Bounds on the charge dispersion of a superconducting island with Josephson energy −20 cos φ − 0.8 cos 2φ

A superconducting island has H = 4(n − g)² + V in units of its charging energy e²/2C, with V = −20 cos φ − 0.8 cos 2φ. The phase φ has period 2π, and n = −i d/dφ counts Cooper pairs, with no cut-off. The offset charge is g. V has a local minimum of −20.8 at φ = 0; a local maximum of 19.2 at φ = π. Bound the charge dispersion, Δ, which is the ground energy at g = ½ minus that at g = 0.

Bounds, including derived ones, are rounded outwards (lower ones down, upper ones up). Percentages and the relative width of Δ's interval come from the printed numbers.

Gauging g away makes ψ periodic at g = 0 and antiperiodic at g = ½. Let E₀ be the lowest periodic level, and E₊ and E₋ the lowest even and odd antiperiodic ones, so that Δ = min(E₊, E₋) − E₀. In z = cos φ, V = −1.6z² − 20z + 0.8. Each of these states has the sign of a known function G, so μₜ = ∫zᵗ Gψ dφ are moments of a positive measure (Handy and Bessis). Write (H − E)Gh = GR, with primes for d/dz. Then ∫GRψ = 0 for h = zᵗ is their recursion, and their Hankel minors are nonnegative.
For E₀, with G = 1 and μ₀ = 1:
  R = (4z² − 4)h″ + 4zh′ + (−1.6z² − 20z + 0.8 − E)h
  −1.6μₜ₊₂ − 20μₜ₊₁ + [0.8(5t² + 1) − E]μₜ − 4t(t − 1)μₜ₋₂ = 0
  μ₂ = 0.5 − 0.625E − 12.5μ₁
  μ₃ = (−100 + 125E + 2548μ₁ − 10Eμ₁)/16
  μ₄ = (5016 − 6690E + 25E² − 135800μ₁ + 1000Eμ₁)/64
  μ₂ − μ₁² = 0.5 − 0.625E − 12.5μ₁ − μ₁² ≥ 0
For E₊, with G = cos(φ/2) and μ₀ = 1:
  R = (4z² − 4)h″ + (8z − 4)h′ + (−1.6z² − 20z + 1.8 − E)h
  −1.6μₜ₊₂ − 20μₜ₊₁ + [0.2(20t² + 20t + 9) − E]μₜ − 4tμₜ₋₁ − 4t(t − 1)μₜ₋₂ = 0
  μ₂ = 1.125 − 0.625E − 12.5μ₁
  μ₃ = (−265 + 125E + 2598μ₁ − 10Eμ₁)/16
  μ₄ = (14091 − 6940E + 25E² − 143120μ₁ + 1000Eμ₁)/64
  μ₂ − μ₁² = 1.125 − 0.625E − 12.5μ₁ − μ₁² ≥ 0
For E₋, with G = sin(φ/2) and μ₀ = 1:
  R = (4z² − 4)h″ + (8z + 4)h′ + (−1.6z² − 20z + 1.8 − E)h
  −1.6μₜ₊₂ − 20μₜ₊₁ + [0.2(20t² + 20t + 9) − E]μₜ + 4tμₜ₋₁ − 4t(t − 1)μₜ₋₂ = 0
  μ₂ = 1.125 − 0.625E − 12.5μ₁
  μ₃ = (−185 + 125E + 2598μ₁ − 10Eμ₁)/16
  μ₄ = (10091 − 6940E + 25E² − 142480μ₁ + 1000Eμ₁)/64
  μ₂ − μ₁² = 1.125 − 0.625E − 12.5μ₁ − μ₁² ≥ 0

An h with R > 0 contradicts this, and so excludes E. For G = 1 and E = −14.343,
  h = −z⁸ − 1000z⁶ − 6000z⁵ − 26000z⁴ − 83000z³ − 172700z² − 199200z − 91140
  h′ = −8z⁷ − 6000z⁵ − 30000z⁴ − 104000z³ − 249000z² − 345400z − 199200
  h″ = −56z⁶ − 30000z⁴ − 120000z³ − 312000z² − 498000z − 345400
  R = 1.6z¹⁰ + 20z⁹ + 1328.857z⁸ + 29600z⁷ + 2681z⁶ − 38058z⁵ − 1398z⁴ + 7851z³ − 572.1z² + 1514.4z + 1466.98
R is positive for −1 < z < 1, with minimum 380 at z ≈ 0.828. Here h < 0, so the local energy E + R/h is below E, and E₀ < −14.343.
For G = cos(φ/2) and E = −14.352,
  h = z⁸ + 1000z⁶ + 6000z⁵ + 29000z⁴ + 107000z³ + 266000z² + 381900z + 226450
  h′ = 8z⁷ + 6000z⁵ + 30000z⁴ + 116000z³ + 321000z² + 532000z + 381900
  h″ = 56z⁶ + 30000z⁴ + 120000z³ + 348000z² + 642000z + 532000
  R = −1.6z¹⁰ − 20z⁹ − 1295.848z⁸ − 29632z⁷ + 17528z⁶ + 41712z⁵ − 17192z⁴ − 10776z³ + 4112z² − 1351.2z + 2020.4
R is positive for −1 < z < 1, with minimum 1000 at z ≈ −0.838. As h > 0 too, the local energy E + R/h exceeds E, and E₊ > −14.352 (Barta).
The table has the best bounds found as more moments are used, each with an exactly checked h. Diagonalization guides the search for E.

moments up to | E₀ | E₊ | E₋ | Δ | seconds
z⁴ | [−15.7, −11.4] | [−15.1, −12.7] | [−6.3, 1.8] | ≤ 3 | 0.08
z⁶ | [−14.397, −14.29] | [−14.364, −14.323] | [−2.39, −2.12] | ≤ 0.074 | 0.09
z⁸ | [−14.34833, −14.3473] | [−14.34760, −14.34730] | [−2.2357, −2.2334] | ≤ 0.00103 | 0.1
z¹⁰ | [−14.3478357, −14.3478312] | [−14.34747524, −14.3474742] | [−2.2344134, −2.2344043] | [0.00035596, 0.00036150] | 0.1
z¹² | [−14.347833480, −14.347833469] | [−14.347474784, −14.347474781] | [−2.234408445, −2.234408424] | [0.000358685, 0.000358699] | 0.2

The last interval for Δ has a width of 3.9×10⁻⁵ times its midpoint. At g = ½ the ground state is even about φ = 0 in this gauge, and the first excitation energy lies in [12.113066336, 12.113066360].

The same method gives Δ as the capacitance is scaled, with V and the unit of energy kept. The factors 2 and 3 were not tried, as diagonalization gives too small a Δ there. The semiclassical estimate is 2ω exp(−S)/√(eπ), where ω is a well's harmonic quantum and S the action under the barrier at ω/2 above the minimum.

factor | Δ | ω | S | estimate | against the nearer bound
0.5 | [0.01818554, 0.01818594] | 19.27 | 6.370 | 0.0226 | 24% above
1 | [0.000358685, 0.000358699] | 13.62 | 10.012 | 4.18×10⁻⁴ | 17% above